Ground-state bootstrap of a double well coupled to two harmonic modes

On the whole of ℝ³, with ħ = 1, H = ½(p_x² + p_y² + p_z²) + V and
  V = 0.25(x² − 1)² + 0.5y² + 3x²y² + 3z² + 0.25x²z².
Bound the ground energy E₀ on both sides.

Bounds, including derived ones, are rounded outwards (lower ones down, upper ones up). Widths, growth factors and percentages come from the printed numbers, and keep two significant digits.

Expanded, V = 0.25x⁴ + 3x²y² + 0.25x²z² − 0.5x² + 0.5y² + 3z² + 0.25. The ground state is invariant under z → −z, y → −y and x → −x. The partial derivatives of V are
  V_x = x³ + 6xy² + 0.5xz² − x
  V_y = 6x²y + y
  V_z = 0.5x²z + 6z
Stationarity, ⟨[H, O]⟩ = 0, gives
  O = xp_x: ⟨p_x²⟩ = ⟨x⁴⟩ + 6⟨x²y²⟩ + 0.5⟨x²z²⟩ − ⟨x²⟩
  O = yp_y: ⟨p_y²⟩ = 6⟨x²y²⟩ + ⟨y²⟩
  O = zp_z: ⟨p_z²⟩ = 0.5⟨x²z²⟩ + 6⟨z²⟩
So E₀ = ⟨ε⟩, with ε = 0.75x⁴ + 9x²y² + 0.75x²z² − x² + y² + 6z² + 0.25.

Every state has ⟨O†O⟩ ≥ 0, and the ground state also has ⟨O†[H, O]⟩ ≥ 0, as O cannot lower its energy. For O = ∂_x + W, with a polynomial W, these are ⟨P⟩ ≥ 0 and ⟨N⟩ ≥ 0, where
  P = xV_x + W² − W_x, N = ½V_xx − 2WV_x + 0.5|∇W|², and likewise in the other variables.

From below:
  O = ∂_x + 0.4x: P₁ = x⁴ + 6x²y² + 0.5x²z² − 0.84x² − 0.4
  O = ∂_y + y: P₂ = 6x²y² + 2y² − 1
  O = ∂_z + 2.4z: P₃ = 0.5x²z² + 11.76z² − 2.4
  ε − 0.5P₁ − 0.5P₂ − 0.5P₃ = 0.25x⁴ + 3x²y² + 0.25x²z² − 0.58x² + 0.12z² + 2.15
This equals 1.8 + 3x²y² + 0.12z² + 0.25x²z² + vᵀGv, where the positive pivots of G's Gaussian elimination show that it is a sum of squares:
  v = (x², 1), G = [0.25, −0.29; −0.29, 0.35], pivots ≈ 0.25, 0.014
Hence E₀ ≥ 1.8.

From above:
  O = ∂_x + 4x: N₄ = −8x⁴ − 48x²y² − 4x²z² + 9.5x² + 3y² + 0.25z² + 7.5
  O = ∂_y + 3.6y: N₅ = −43.2x²y² + 3x² − 7.2y² + 6.98
  O = ∂_z + 2.6z: N₆ = −2.6x²z² + 0.25x² − 31.2z² + 6.38
  −ε − 0.12N₄ − 0.19N₅ − 0.2N₆ = 0.21x⁴ + 4.968x²y² + 0.25x²z² − 0.76x² + 0.008y² + 0.21z² − 3.7522
This equals −4.5 + 0.008y² + 4.968x²y² + 0.21z² + 0.25x²z² + vᵀGv:
  v = (x², 1), G = [0.21, −0.38; −0.38, 0.7478], pivots ≈ 0.21, 0.060
Hence E₀ ≤ 4.5.

Give weight 1 to x, y and z and weight 2 to each momentum. Both conditions, for all O up to a total weight, and stationarity, for products of two such O, form a semidefinite program in the moments. Its least and greatest ⟨H⟩ bound E₀, and its duals are checked exactly. The width between the bounds is relative to the zero-point energy, E₀ − min V ≈ 2.60.

constraints | free moments | lower | upper | width | seconds
⟨V⟩ with position moments only | 9 | 0 | none | — | 0.09
weight 2, without ⟨O†[H, O]⟩ ≥ 0 | 9 | 1.83 | none | — | 0.1
weight 2 (13 operators) | 9 | 1.83 | 4.38 | 0.98 | 0.2
weight 3 (32 operators) | 22 | 2.5901 | 2.695 | 0.040 | 0.3
weight 4 (71 operators) | 43 | 2.59885 | 2.6018 | 0.0011 | 0.9
weight 5 (140 operators) | 81 | 2.5990171 | 2.599030 | 5.0×10⁻⁶ | 4
weight 6 (259 operators) | 137 | 2.59901847 | 2.59901855 | 3.1×10⁻⁸ | 38

Trial states give E₀ ≤ 2.643 (Hartree product) and E₀ ≤ 2.59901849 (24 oscillator states a variable). The bootstrap's upper bound passes the first at weight 4.

With constraints left out at weight 4, each bound's distance from the opposite end of the best interval, [2.59901847, 2.59901849], grows by the factor in brackets:

restriction | lower | upper
no O above weight 2 mixes variables | 2.545 (×320) | 2.82 (×79)
no O above weight 2 mixes three variables | 2.59885 (×1.0) | 2.6019 (×1.0)
⟨O†[H, O]⟩ ≥ 0 only to weight 3, stationarity kept | 2.5901 (×53) | 2.695 (×35)
no O of weight 4 acts on y | 2.5961 (×17) | 2.675 (×27)
no O of weight 4 acts on z | 2.59875 (×1.6) | 2.6049 (×2.1)

The same constraints bound other means. The further columns are uncertified.

mean of | certified at weight 4 | a loose optimum at weight 2, without ⟨O†[H, O]⟩ ≥ 0 | Hartree product state
x² | [0.3992, 0.4030] | 1.18 | 0.37
y² | [0.3024, 0.3051] | 0.50 | 0.28
z² | [0.20086, 0.20090] | 0.20 | 0.20
x²y² | [0.09270, 0.09348] | 0 within 10⁻⁴ | 0.10
y²z² | [0.06094, 0.06148] | not fixed | 0.056
x²z² | [0.07871, 0.07944] | 0 within 10⁻⁴ | 0.075
x⁴ | [0.4566, 0.4639] | 1.39 | 0.39
p_x² | [0.6560, 0.6591] | 0.21 | 0.68

O = x − 0.03x³ − 0.15xy² − 0.01xz² has zero mean, ⟨O[H, O]⟩ ≤ 0.4275 and ⟨O²⟩ ≥ 0.3454, so E₁ − E₀ ≤ 1.238 (diagonalization gives 1.225). A Gaussian with variances 0.37, 0.28 and 0.2 gives E₀ ≤ 2.6463, above the best upper bound by 1.8% of the zero-point energy. The harmonic approximation min V + ½Σω, with min V ≈ 0 and ω ≈ 1.41, 2.55, 2.65, gives 3.305, which is provably too high.